Anticommuting sets for six Pauli strings on two qubits

Each site has a spin ½ with Pauli matrices X, Y, Z, and a string is a product of these. Enclose the lowest eigenvalue E₀ of
  (a) H = 2X₁X₂ + 4Z₁X₂ + 4X₁Z₂ + 3Z₁Z₂ − 3Y₁Z₂ − 4Z₁Y₂
  (b) H = 3X₁X₂ − Z₁X₂ + 2X₁Z₂ − 3Z₁Z₂ − 2Y₁Z₂ − Z₁Y₂
  (c) H = −X₁X₂ + 3Z₁X₂ − 3X₁Z₂ − 4Z₁Z₂ − 2Y₁Z₂ − Z₁Y₂

Bounds are rounded outwards (lower ones down, upper ones up). Percentages come from the rounded numbers as printed.

(a) Giving each term its own lowest eigenvalue, E₀ ≥ −20. These terms anticommute:
  X₁X₂ with Z₁X₂, X₁Z₂
  Z₁X₂ with Z₁Z₂, Z₁Y₂
  X₁Z₂ with Z₁Z₂, Y₁Z₂
  Z₁Z₂ with Y₁Z₂, Z₁Y₂
A sum Σ aP of mutually anticommuting strings squares to Σ a², so it is at least −√(Σ a²). Splitting the terms into such groups,
  4Z₁X₂ + 3Z₁Z₂ − 4Z₁Y₂ ≥ −√(16 + 9 + 16) = −√41
  4X₁Z₂ − 3Y₁Z₂ ≥ −√(16 + 9) = −5
  2X₁X₂ ≥ −2
and E₀ ≥ −7 − √41 ≥ −13.4032.

Putting a = ⟨P⟩ gives Σ⟨P⟩² ≤ 1 on any such set. These inequalities can be added with weights, even where the sets overlap. The weighted sets
  1 × {X₁X₂, Z₁X₂}
  2 × {X₁X₂, X₁Z₂}
  5 × {X₁Z₂, Z₁Z₂, Y₁Z₂}
  6 × {Z₁X₂, Z₁Z₂, Z₁Y₂}
add up to 3⟨X₁X₂⟩² + 7⟨Z₁X₂⟩² + 7⟨X₁Z₂⟩² + 11⟨Z₁Z₂⟩² + 5⟨Y₁Z₂⟩² + 6⟨Z₁Y₂⟩² ≤ 14. By Cauchy–Schwarz, with each squared coupling divided by its coefficient in that sum,
  ⟨H⟩² ≤ 14·(4/3 + 16/7 + 16/7 + 9/11 + 9/5 + 16/6) = 8616/55,
so E₀ ≥ −12.5162.

For an upper bound, take the state (unnormalized, with Z = 1 on ↑):
  (4 + 3i)|↑↑⟩ − 6|↑↓⟩ + (−6 − 2i)|↓↑⟩ + (−5 + 2i)|↓↓⟩ on sites 1 and 2, with ⟨X₁X₂⟩ = ⟨Y₁Z₂⟩ = 22/65, ⟨X₁Z₂⟩ = −12/13, ⟨Z₁X₂⟩ = −10/13, ⟨Z₁Y₂⟩ = 8/13, ⟨Z₁Z₂⟩ = −11/65
This gives ⟨H⟩ = 2·(22/65) + 4·(−10/13) + 4·(−12/13) + 3·(−11/65) − 3·(22/65) − 4·(8/13) = −131/13 ≤ −10.0769.

Hence −12.5162 ≤ E₀ ≤ −10.0769, a gap of 24% of the trial energy's depth below the spectrum's mean (at 0). Numerically (uncertified) E₀ ≈ −10.1082, so the lower bound has 99% of the slack. In the numerical ground state the sets have Σ⟨P⟩² ≈ 0.70, 0.95, 1.00, 1.00. Equality in the bound would need, among other things, ⟨X₁X₂⟩ ≈ −0.75, ⟨Y₁Z₂⟩ ≈ 0.67 and ⟨Z₁Z₂⟩ ≈ −0.31, where that state has 0.37, 0.40 and −0.15.

(b) Term by term, E₀ ≥ −12. Grouping the terms,
  3X₁X₂ − Z₁X₂ ≥ −√(9 + 1) = −√10
  2X₁Z₂ − 3Z₁Z₂ − 2Y₁Z₂ ≥ −√(4 + 9 + 4) = −√17
  −Z₁Y₂ ≥ −1
and E₀ ≥ −1 − √10 − √17 ≥ −8.2854.

The weighted sets
  1 × {X₁X₂, Z₁X₂}
  3 × {X₁X₂, X₁Z₂}
  4 × {X₁Z₂, Z₁Z₂, Y₁Z₂}
  2 × {Z₁X₂, Z₁Z₂, Z₁Y₂}
add up to 4⟨X₁X₂⟩² + 3⟨Z₁X₂⟩² + 7⟨X₁Z₂⟩² + 6⟨Z₁Z₂⟩² + 4⟨Y₁Z₂⟩² + 2⟨Z₁Y₂⟩² ≤ 10. By Cauchy–Schwarz,
  ⟨H⟩² ≤ 10·(9/4 + 1/3 + 4/7 + 9/6 + 4/4 + 1/2) = 2585/42,
so E₀ ≥ −7.8453.

For an upper bound, take the state:
  5|↑↑⟩ − i|↑↓⟩ + i|↓↑⟩ + (−5 − i)|↓↓⟩ on sites 1 and 2, with ⟨X₁X₂⟩ = −52/53, ⟨X₁Z₂⟩ = −2/53, ⟨Y₁Z₂⟩ = 20/53, ⟨Z₁X₂⟩ = 2/53, ⟨Z₁Y₂⟩ = −20/53, ⟨Z₁Z₂⟩ = 49/53
This gives ⟨H⟩ = 3·(−52/53) − 2/53 + 2·(−2/53) − 3·(49/53) − 2·(20/53) + 20/53 = −329/53 ≤ −6.2075.

Hence −7.8453 ≤ E₀ ≤ −6.2075, a gap of 26% of the trial energy's depth below the spectrum's mean (at 0). Numerically E₀ ≈ −6.2550, so the lower bound has 97% of the slack. In the ground state the sets have Σ⟨P⟩² ≈ 0.98, 0.99, 1.00, 1.00. Equality in the bound would need, among other things, ⟨Z₁Y₂⟩ ≈ 0.64, ⟨Y₁Z₂⟩ ≈ 0.64 and ⟨Z₁X₂⟩ ≈ 0.42, where that state has −0.37, 0.35 and −0.11.

(c) Term by term, E₀ ≥ −14. Grouping the terms,
  3Z₁X₂ − Z₁Y₂ ≥ −√(9 + 1) = −√10
  −3X₁Z₂ − 4Z₁Z₂ − 2Y₁Z₂ ≥ −√(9 + 16 + 4) = −√29
  −X₁X₂ ≥ −1
and E₀ ≥ −1 − √10 − √29 ≥ −9.5475.

The weighted sets
  1 × {X₁X₂, Z₁X₂}
  3 × {X₁Z₂, Z₁Z₂, Y₁Z₂}
  2 × {Z₁X₂, Z₁Z₂, Z₁Y₂}
add up to ⟨X₁X₂⟩² + 3⟨Z₁X₂⟩² + 3⟨X₁Z₂⟩² + 5⟨Z₁Z₂⟩² + 3⟨Y₁Z₂⟩² + 2⟨Z₁Y₂⟩² ≤ 6. By Cauchy–Schwarz,
  ⟨H⟩² ≤ 6·(1 + 9/3 + 9/3 + 16/5 + 4/3 + 1/2) = 361/5,
so E₀ ≥ −19√5/5 ≥ −8.4971.

For an upper bound, take the state:
  7|↑↑⟩ + (−3 + 2i)|↑↓⟩ + (3 + 2i)|↓↑⟩ + (7 + i)|↓↓⟩ on sites 1 and 2, with ⟨X₁X₂⟩ = 88/125, ⟨X₁Z₂⟩ = 16/25, ⟨Y₁Z₂⟩ = 62/125, ⟨Z₁X₂⟩ = −88/125, ⟨Z₁Y₂⟩ = 2/5, ⟨Z₁Z₂⟩ = 73/125
This gives ⟨H⟩ = −88/125 + 3·(−88/125) − 3·(16/25) − 4·(73/125) − 2·(62/125) − 2/5 = −8.464.

Hence −8.4971 ≤ E₀ ≤ −8.464, a gap of 0.39% of the trial energy's depth below the spectrum's mean (at 0). Numerically E₀ ≈ −8.4888, so the upper bound has 75% of the slack. In the ground state the sets have Σ⟨P⟩² ≈ 1.00, 1.00, 1.00. Equality in the bound would need, among other things, ⟨X₁Z₂⟩ ≈ 0.71 and ⟨X₁X₂⟩ ≈ 0.71, where that state has 0.67 and 0.67.